Mean-field theory and entanglement in the XY model on a tetrahedron

Each site has a spin ½ with Pauli matrices X, Y, Z, and a string is a product of these. Is the lowest energy of a product of single-site states also a lower bound on the lowest eigenvalue E₀?
  (a) H = −X₁X₂ − X₁X₃ − X₁X₄ − X₂X₃ − X₂X₄ − X₃X₄ + Y₁Y₂ + Y₁Y₃ + Y₁Y₄ − Y₂Y₃ + Y₂Y₄ + Y₃Y₄
  (b) H = −X₁X₂ + 3X₁X₃ − X₁X₄ + 3X₂X₃ − X₂X₄ + 3X₃X₄ + Y₁Y₂ + 2Y₁Y₃ + Y₁Y₄ + 2Y₂Y₃ + Y₂Y₄ + 2Y₃Y₄

Bounds are rounded outwards (lower ones down, upper ones up). Percentages come from the rounded numbers as printed.

(a) Such a product, with Bloch vectors (xᵢ, yᵢ, zᵢ), has the energy E = −x₁x₂ − x₁x₃ − x₁x₄ − x₂x₃ − x₂x₄ − x₃x₄ + y₁y₂ + y₁y₃ + y₁y₄ − y₂y₃ + y₂y₄ + y₃y₄. Each vector has length at most 1, so with one Lagrange multiplier for each site,
  L = 3(x₁² + y₁²) + 3(x₂² + y₂²) + 3(x₃² + y₃²) + 3(x₄² + y₄²) ≤ 12,
and completing the squares gives
  2E + L = (1/3)(3x₁ − x₂ − x₃ − x₄)² + (2/3)(2x₂ − x₃ − x₄)² + 2(x₃ − x₄)² + (1/3)(3y₁ + y₂ + y₃ + y₄)² + (1/6)(4y₂ − 2y₃ + y₄)² + (1/2)(2y₃ + y₄)² + 2y₄².
So every product of single-site states, and every mixture of them, has E ≥ −6.

Now allow entanglement, and start from the state with X₁X₃ = X₂X₄ = 1, Y₁Y₃ = Y₂Y₄ = −1. With c = cos θ and s = sin θ, U = exp(iθG/2) has U†PU = cP + i·sPG if P anticommutes with G. Apply U in turn for
  G = Y₁Z₃X₄, c₁ = 3/5, s₁ = −4/5
  G = X₂Y₃Z₄, c₂ = 15/17, s₂ = 8/17
Only products of the fixed strings have nonzero means in the starting state, so ⟨X₁X₂⟩ = ⟨X₃X₄⟩ = −s₁ = 4/5, ⟨X₁X₃⟩ = ⟨X₂X₄⟩ = c₂ = 15/17, ⟨X₁X₄⟩ = ⟨X₂X₃⟩ = −s₁c₂ = 12/17, ⟨Y₁Y₂⟩ = ⟨Y₃Y₄⟩ = −s₂ = −8/17, ⟨Y₁Y₃⟩ = ⟨Y₂Y₄⟩ = −c₁ = −3/5, ⟨Y₁Y₄⟩ = ⟨Y₂Y₃⟩ = c₁s₂ = 24/85. This gives ⟨H⟩ = −4/5 − 15/17 − 12/17 − 12/17 − 15/17 − 4/5 − 8/17 − 3/5 + 24/85 − 24/85 − 3/5 − 8/17 = −588/85 ≤ −6.9176. That is 15% deeper than the bound on products. So mean-field theory gives no lower bound, and every ground state is entangled.

On any set of mutually anticommuting strings P, Σ⟨P⟩² ≤ 1, because the operator Σ⟨P⟩P has the mean Σ⟨P⟩² and squares to that same number. These inequalities can be added with weights. The weighted sets
  1 × {X₁X₃, Y₁Y₂}
  1 × {X₂X₃, Y₁Y₃}
  1 × {X₁X₂, Y₂Y₃}
  1 × {X₂X₄, Y₁Y₄}
  1 × {X₃X₄, Y₂Y₄}
  1 × {X₁X₄, Y₃Y₄}
add up to ⟨X₁X₂⟩² + ⟨X₁X₃⟩² + ⟨X₁X₄⟩² + ⟨X₂X₃⟩² + ⟨X₂X₄⟩² + ⟨X₃X₄⟩² + ⟨Y₁Y₂⟩² + ⟨Y₁Y₃⟩² + ⟨Y₁Y₄⟩² + ⟨Y₂Y₃⟩² + ⟨Y₂Y₄⟩² + ⟨Y₃Y₄⟩² ≤ 6. By Cauchy–Schwarz, with each squared coupling divided by its coefficient in that sum,
  ⟨H⟩² ≤ 6·(1 + 1 + 1 + 1 + 1 + 1 + 1 + 1 + 1 + 1 + 1 + 1) = 72,
so all states have ⟨H⟩ ≥ −6√2 ≥ −8.4853.

Hence −8.4853 ≤ E₀ ≤ −6.9176, a gap of 23% of the trial energy's depth below the spectrum's mean (at 0). Numerically (uncertified) E₀ ≈ −6.9879, so the lower bound has 96% of the slack.

(b) Here E = −x₁x₂ + 3x₁x₃ − x₁x₄ + 3x₂x₃ − x₂x₄ + 3x₃x₄ + y₁y₂ + 2y₁y₃ + y₁y₄ + 2y₂y₃ + y₂y₄ + 2y₃y₄. With
  L = 5(x₁² + y₁²) + 5(x₂² + y₂²) + 9(x₃² + y₃²) + 5(x₄² + y₄²) ≤ 24,
we have
  2E + L = (x₁ + x₂ + 3x₃ + x₄)² + (2x₁ − x₂ − x₄)² + 3(x₂ − x₄)² + (1/5)(5y₁ + y₂ + 2y₃ + y₄)² + (2/15)(6y₂ + 2y₃ + y₄)² + (2/21)(2y₃ + 7y₄)² + (51/7)y₃².
So every product of single-site states has E ≥ −12.

Now allow entanglement, and start from the uniform mixture with X₁X₃ = X₂X₃ = X₃X₄ = −1. Apply U in turn for
  G = X₁Z₃Y₄, c₁ = 24/25, s₁ = −7/25
  G = Y₁X₂Z₃, c₂ = 40/41, s₂ = −9/41
  G = X₁Y₂Z₃, c₃ = 40/41, s₃ = −9/41
Then ⟨X₁X₂⟩ = c₂c₃ = 1600/1681, ⟨X₁X₃⟩ = −c₁c₃ = −192/205, ⟨X₁X₄⟩ = c₁c₂ = 192/205, ⟨X₂X₃⟩ = −c₁c₂ = −192/205, ⟨X₂X₄⟩ = c₁c₃ = 192/205, ⟨X₃X₄⟩ = −c₂c₃ = −1600/1681, ⟨Y₁Y₂⟩ = s₂s₃ = 81/1681, ⟨Y₁Y₃⟩ = c₁s₂ = −216/1025, ⟨Y₁Y₄⟩ = ⟨Y₂Y₄⟩ = 0, ⟨Y₂Y₃⟩ = c₁s₃ = −216/1025, ⟨Y₃Y₄⟩ = s₁c₂c₃ = −448/1681. This gives ⟨H⟩ = −1600/1681 + 3·(−192/205) − 192/205 + 3·(−192/205) − 192/205 + 3·(−1600/1681) + 81/1681 + 2·(−216/1025) + 2·(−216/1025) + 2·(−448/1681) ≤ −12.6276. That is 5.2% deeper than the bound on products, so the ground state is entangled.

The weighted sets
  3 × {X₁X₃, Y₁Y₂}
  1 × {X₂X₃, Y₁Y₂}
  8 × {X₂X₃, Y₁Y₃}
  3 × {X₁X₂, Y₂Y₃}
  4 × {X₁X₃, Y₂Y₃}
  1 × {X₃X₄, Y₂Y₃}
  4 × {X₃X₄, Y₁Y₄}
  4 × {X₃X₄, Y₂Y₄}
  2 × {X₁X₃, Y₃Y₄}
  3 × {X₁X₄, Y₃Y₄}
  3 × {X₂X₄, Y₃Y₄}
add up to 3⟨X₁X₂⟩² + 9⟨X₁X₃⟩² + 3⟨X₁X₄⟩² + 9⟨X₂X₃⟩² + 3⟨X₂X₄⟩² + 9⟨X₃X₄⟩² + 4⟨Y₁Y₂⟩² + 8⟨Y₁Y₃⟩² + 4⟨Y₁Y₄⟩² + 8⟨Y₂Y₃⟩² + 4⟨Y₂Y₄⟩² + 8⟨Y₃Y₄⟩² ≤ 36. By Cauchy–Schwarz,
  ⟨H⟩² ≤ 36·(1/3 + 9/9 + 1/3 + 9/9 + 1/3 + 9/9 + 1/4 + 4/8 + 1/4 + 4/8 + 1/4 + 4/8) = 225,
so all states have ⟨H⟩ ≥ −15.

Hence −15 ≤ E₀ ≤ −12.6276, a gap of 19% of the trial energy's depth below the spectrum's mean (at 0). Numerically E₀ ≈ −13.1655, so the lower bound has 77% of the slack.